Two-dimensional BeB⁸⁺ at a bond length of 0.4: a lower bound from the local energy, built term by term

An electron moves in the xz plane around two fixed nuclei on the z axis: A, of charge 5, at z = −0.2, and B, of charge 4, at z = 0.2. The boron nucleus is A, not B. The electron's distances are a from A and b from B. E is the ground-state energy. In atomic units, without the constant Coulomb energy between A and B,
  H = −∇²/2 + V, with V = −5/a − 4/b.
A large variational calculation gives E ≈ −60.7684 (computed), and the continuum starts at 0. The task is to prove a lower bound without a basis set.

Use the elliptic coordinates λ = 5(a + b)/2 and μ = 5(a − b)/2, and let p = λ² − μ², so that λ ≥ 1, −1 ≤ μ ≤ 1 and V = 5μ/p − 45λ/p. The lowest state is unique and has no nodes, so it is a function of λ and μ. With Δ = ∇²,
  |∇λ|² = 25(λ² − 1)/p, |∇μ|² = 25(1 − μ²)/p, ∇λ·∇μ = 0, Δλ = 25λ/p, Δμ = −25μ/p.

The local energy of φ = exp(−S) is
  W = Hφ/φ = V + ΔS/2 − |∇S|²/2.
For any state ψ of this form, integration by parts gives ⟨ψ|H − W|ψ⟩ = ∫|∇ψ − ψ∇φ/φ|²/2 ≥ 0, so E ≥ inf W (Barta's inequality). Here S must be finite inside the region. It may have cusps, but no kink across a line, which would add a delta function to W. W is concave in the coefficients of S, so optimizing them is a convex problem with one constraint for each configuration, and only a few constraints are active. Adding a multiple of f to S changes W at the rate Δf/2 − ∇S·∇f. It can raise the best bound by at most its coefficient times the sum of these rates, weighted by the active constraints' Lagrange multipliers. Limits are for ε → 0⁺. Where W diverges, the constraint is that its leading coefficient is not negative, and the rates are those of that coefficient. The rates use the printed coefficients. Multipliers and optimized values are only computed. The multipliers add up to 1, apart from those where W diverges, and negligible ones are left out. “Proved” means that W ≥ the bound, with its denominators cleared, was verified rigorously for all configurations by Bernstein subdivision. Proved bounds are rounded down, and the gaps and their percentages come from the bounds and E as printed.

Start with S = αλ + βμ, for which
  W = −25α²(λ² − 1)/(2p) − 25β²(1 − μ²)/(2p) + 5(5α − 18)λ/(2p) + 5(2 − 5β)μ/(2p).
With β = 0.4 and α = 3.6, E ≥ −162 is proved, which leaves a gap of 100 to the computed E.
At the optimum, the active constraints are:
  (1) λ = 1.5, μ = 1 (on the axis, 0.10 from B): W = −25α²/2 + 15α − 10β − 50, multiplier 1
  (2) λ = 1, μ = ε − 1 (at A): εW → 25α/4 + 25β/4 − 25, multiplier 6.8
  (3) λ = 1 + ε, μ = 1 (at B): εW → 25α/4 − 25β/4 − 20, multiplier 5.2
Constraint (1) lies on μ = 1, where
  W = −25α²/2 + 5(2 − 5β)/(2(λ² − 1)) + 5(5α − 18)λ/(2(λ² − 1)).

Each new term comes from a scan of simple ones, with constants sized from the variational wave function. Every candidate in turn is added, with all the coefficients roughly optimized, and one is picked by how much of the gap it closes, with a penalty for a long Δf. The other candidates shown are sampled afterwards, favouring those that gain, but leaving out any that beat it or nearly tie. Pairs of the candidates shown are tried too, though some may be skipped. A pair is kept only if it looks clearly better than those tried that include the term picked and have no tiny coefficient. The search also tries dropping a term that it added earlier, or changing any constant in it. These tries are reported only when they are adopted.

Round 1. About 40 candidates are tried for a term γf, including these:
  f = ln(2 − μ²), Δf = (50(2μ² − 1)/(2 − μ²) + 100(μ⁴ − μ²)/(2 − μ²)²)/p.
  f = ln(5 + λ − μ), Δf = 125/((5 + λ − μ)²(λ − μ)).
  f = μ²/(3 + λ), Δf = (50(1 − 2μ²)/(3 + λ) − 25λμ²/(3 + λ)² + 50μ²(λ² − 1)/(3 + λ)³)/p.
  f = ln(3 − μ), Δf = (25μ/(3 − μ) − 25(1 − μ²)/(3 − μ)²)/p.
With all the coefficients optimized again:
  f | rates at (1), (2), (3) | weighted sum | best γ | bound
  ln(2 − μ²) | 20, 13, 13 | 180 | 0.76 | −77
  ln(5 + λ − μ) | −12.2, 0, 2.5 | 0.8 | no gain (meaning under about 1% of what is left to gain)
  μ²/(3 + λ) | −0.47, −3.5, −3.5 | −42 | −3.1 | −69
  ln(3 − μ) | 5, −1.6, 3.1 | 10 | 13 | −65
Keep ln(3 − μ), so that S = αλ + βμ + γ ln(3 − μ).
With γ = 13, β = 5.2 and α = 2.13, E ≥ −64.9 is proved, which leaves a gap of 4.1.
At the optimum, the active constraints are:
  (1) λ = 1.125, μ = −0.89 (0.047 from A): multiplier 0.85
  (2) λ = 1.12, μ = 0.9 (0.044 from B): multiplier 0.15

Round 2. About 40 candidates are tried for a term δf, including these:
  f = ln(2 − μ²).
  f = μ⁴/λ², Δf = 150(2μ²/λ² − μ⁴/λ⁴ − 2μ⁴/λ²)/p.
  f = ln(1 + λ), Δf = (25λ/(1 + λ) − 25(λ² − 1)/(1 + λ)²)/p.
  f = μ/(0.5 + λ), Δf = (−25μ/(0.5 + λ) − 25λμ/(0.5 + λ)² + 50μ(λ² − 1)/(0.5 + λ)³)/p.
  f = μ²/(2 + μ²), Δf = (50(1 − 2μ²)/(2 + μ²) + 50(6μ⁴ − 5μ²)/(2 + μ²)² + 200(μ⁴ − μ⁶)/(2 + μ²)³)/p.
  f = ln(λ), Δf = 25/(λ²p).
  f = μ³, Δf = 75(2μ − 3μ³)/p.
With all the coefficients optimized again:
  f | rates at (1), (2) | weighted sum | best δ | bound
  ln(2 − μ²) | −16, 1.1 | −13 | −0.11 | −63.5
  μ⁴/λ² | 51, 24 | 47 | 0.029 | −63.9
  ln(1 + λ) | −1.6, −1.1 | −1.5 | −0.28 | −64.4
  μ/(0.5 + λ) | −1.1, −6.4 | −1.9 | no gain
  μ²/(2 + μ²) | −1.8, −7.1 | −2.6 | −1.2 | −62.6
  ln(λ) | −5.7, −4.8 | −5.6 | −0.079 | −64.4
  μ³ | −22, −6.9 | −20 | −0.023 | −64.5
Keep μ²/(2 + μ²), so that S = αλ + βμ + γ ln(3 − μ) + δμ²/(2 + μ²).
With δ = −1.2, γ = 8, β = 3.395 and α = 2.08, E ≥ −62.64 is proved, which leaves a gap of 1.9.
At the optimum, the active constraints are:
  (1) λ = 1.128, μ = −0.73 (0.080 from A): multiplier 0.71
  (2) λ = 1.126, μ = −1 (on the axis, 0.025 from A): multiplier 0.27
  (3) λ = 1.12, μ = 1 (on the axis, 0.024 from B): multiplier 0.02
Constraint (2) lies on μ = −1, where
  W = −25α²/2 + 5(180β − 45γ − 80δ − 72)/(72(λ² − 1)) + 5(5α − 18)λ/(2(λ² − 1)).

Round 3. About 40 candidates are tried for a term ηf, including these:
  f = μ²/(3 + λ).
  f = λ/(1 + λ), Δf = (25λ/(1 + λ) + 25(2 − 3λ²)/(1 + λ)² + 50(λ³ − λ)/(1 + λ)³)/p.
  f = μ², Δf = 50(1 − 2μ²)/p.
  f = μ²/(0.5 + μ²), Δf = (50(1 − 2μ²)/(0.5 + μ²) + 50(6μ⁴ − 5μ²)/(0.5 + μ²)² + 200(μ⁴ − μ⁶)/(0.5 + μ²)³)/p.
The rates are left out, because not all their weighted sums are reliable.
With all the coefficients optimized again:
  f | best η | bound
  μ²/(3 + λ) | 0.36 | −62.50
  λ/(1 + λ) | −0.31 | −62.20
  μ² | 0.27 | −62.29
  μ²/(0.5 + μ²) | −0.16 | −62.08
Keep μ²/(0.5 + μ²), so that S = αλ + βμ + γ ln(3 − μ) + δμ²/(2 + μ²) + ημ²/(0.5 + μ²).
With η = −0.16, δ = −0.87, γ = 8.7, β = 3.66 and α = 2.07, E ≥ −62.12 is proved, which leaves a gap of 1.4.
At the optimum, the active constraints are:
  (1) λ = 1.128, μ = −0.93 (0.040 from A): multiplier 0.7
  (2) λ = 1.13, μ = −0.4 (0.15 from A): multiplier 0.29
  (3) λ = 1.13, μ = 1 (on the axis, 0.026 from B): multiplier 0.01

Round 4. About 35 candidates are tried for a term ζf, including these:
  f = ln(1 + λ).
  f = λ², Δf = 50(2λ² − 1)/p. It makes ε²W → −50ζ² at λ = 1/ε + 1, μ = 0, so ζ = 0.
  f = μ/(0.5 + λ).
  f = ln(2 + μ), Δf = (25(μ² − 1)/(2 + μ)² − 25μ/(2 + μ))/p.
The rates are left out, because not all their weighted sums are reliable.
With all the coefficients optimized again:
  f | best ζ | bound
  ln(1 + λ) | −0.30 | −61.63
  μ/(0.5 + λ) | −0.047 | −62.02
  ln(2 + μ) | −0.34 | −61.91
Keep ln(1 + λ), so that S = αλ + βμ + γ ln(3 − μ) + δμ²/(2 + μ²) + ημ²/(0.5 + μ²) + ζ ln(1 + λ).
With ζ = −0.3, η = −0.16, δ = −0.86, γ = 8.63, β = 3.637 and α = 2.219, E ≥ −61.68 is proved, which leaves a gap of 0.91.
At the optimum, the active constraints are:
  (1) λ = 1.353, μ = −0.92 (0.087 from A): multiplier 0.37
  (2) λ = 1.36, μ = −0.4 (0.19 from A): multiplier 0.3
  (3) λ = 1, μ = −0.93 (between A and B, 0.014 from A): multiplier 0.18
  (4) λ = 1.22, μ = −0.4 (0.16 from A): multiplier 0.11
  (5) λ = 1.3, μ = 1 (on the axis, 0.060 from B): multiplier 0.04

Round 5. About 30 candidates are tried for a term κf, including these:
  f = μ³.
  f = μ²/λ, Δf = 25(2/λ − 2μ²/λ³ − 3μ²/λ)/p.
  f = μ/(0.5 + λ).
  f = μ²/(0.2 + μ²), Δf = (50(1 − 2μ²)/(0.2 + μ²) + 50(6μ⁴ − 5μ²)/(0.2 + μ²)² + 200(μ⁴ − μ⁶)/(0.2 + μ²)³)/p.
One more from the sample is left out, because its weighted sum of rates is unreliable.
With all the coefficients optimized again:
  f | rates at (1), (2), (3), (4), (5) | weighted sum | best κ | bound
  μ³ | 0.0054, −23, 30, −29, −54 | −6.8 | −0.046 | −61.39
  μ²/λ | 17, 21, −130, 28, 0.47 | −7.7 | no gain
  μ/(0.5 + λ) | −8.0, −11, 64, −14, 3.1 | 3.8 | no gain
  μ²/(0.2 + μ²) | −3.0, 5.1, −22, 6.4, −5.0 | −3.0 | −0.016 | −61.60
Keep μ³, so that S = αλ + βμ + γ ln(3 − μ) + δμ²/(2 + μ²) + ημ²/(0.5 + μ²) + ζ ln(1 + λ) + κμ³.
With κ = −0.046, ζ = −0.3, η = −0.16, δ = −0.38, γ = 11.2, β = 4.635 and α = 2.213, E ≥ −61.41 is proved, which leaves a gap of 0.64.

In all, S = 2.213λ + 4.635μ + 11.2 ln(3 − μ) − 0.38μ²/(2 + μ²) − 0.16μ²/(0.5 + μ²) − 0.3 ln(1 + λ) − 0.046μ³
gives E ≥ −61.41. The gap is 0.63% of the first one, and 1.1% of the binding energy. Optimized, all the terms give −61.39, and leaving out one that was added earlier would give:
  without ln(3 − μ): −63.8
  without μ²/(2 + μ²): −61.85
  without μ²/(0.5 + μ²): −61.87
  without ln(1 + λ): −61.84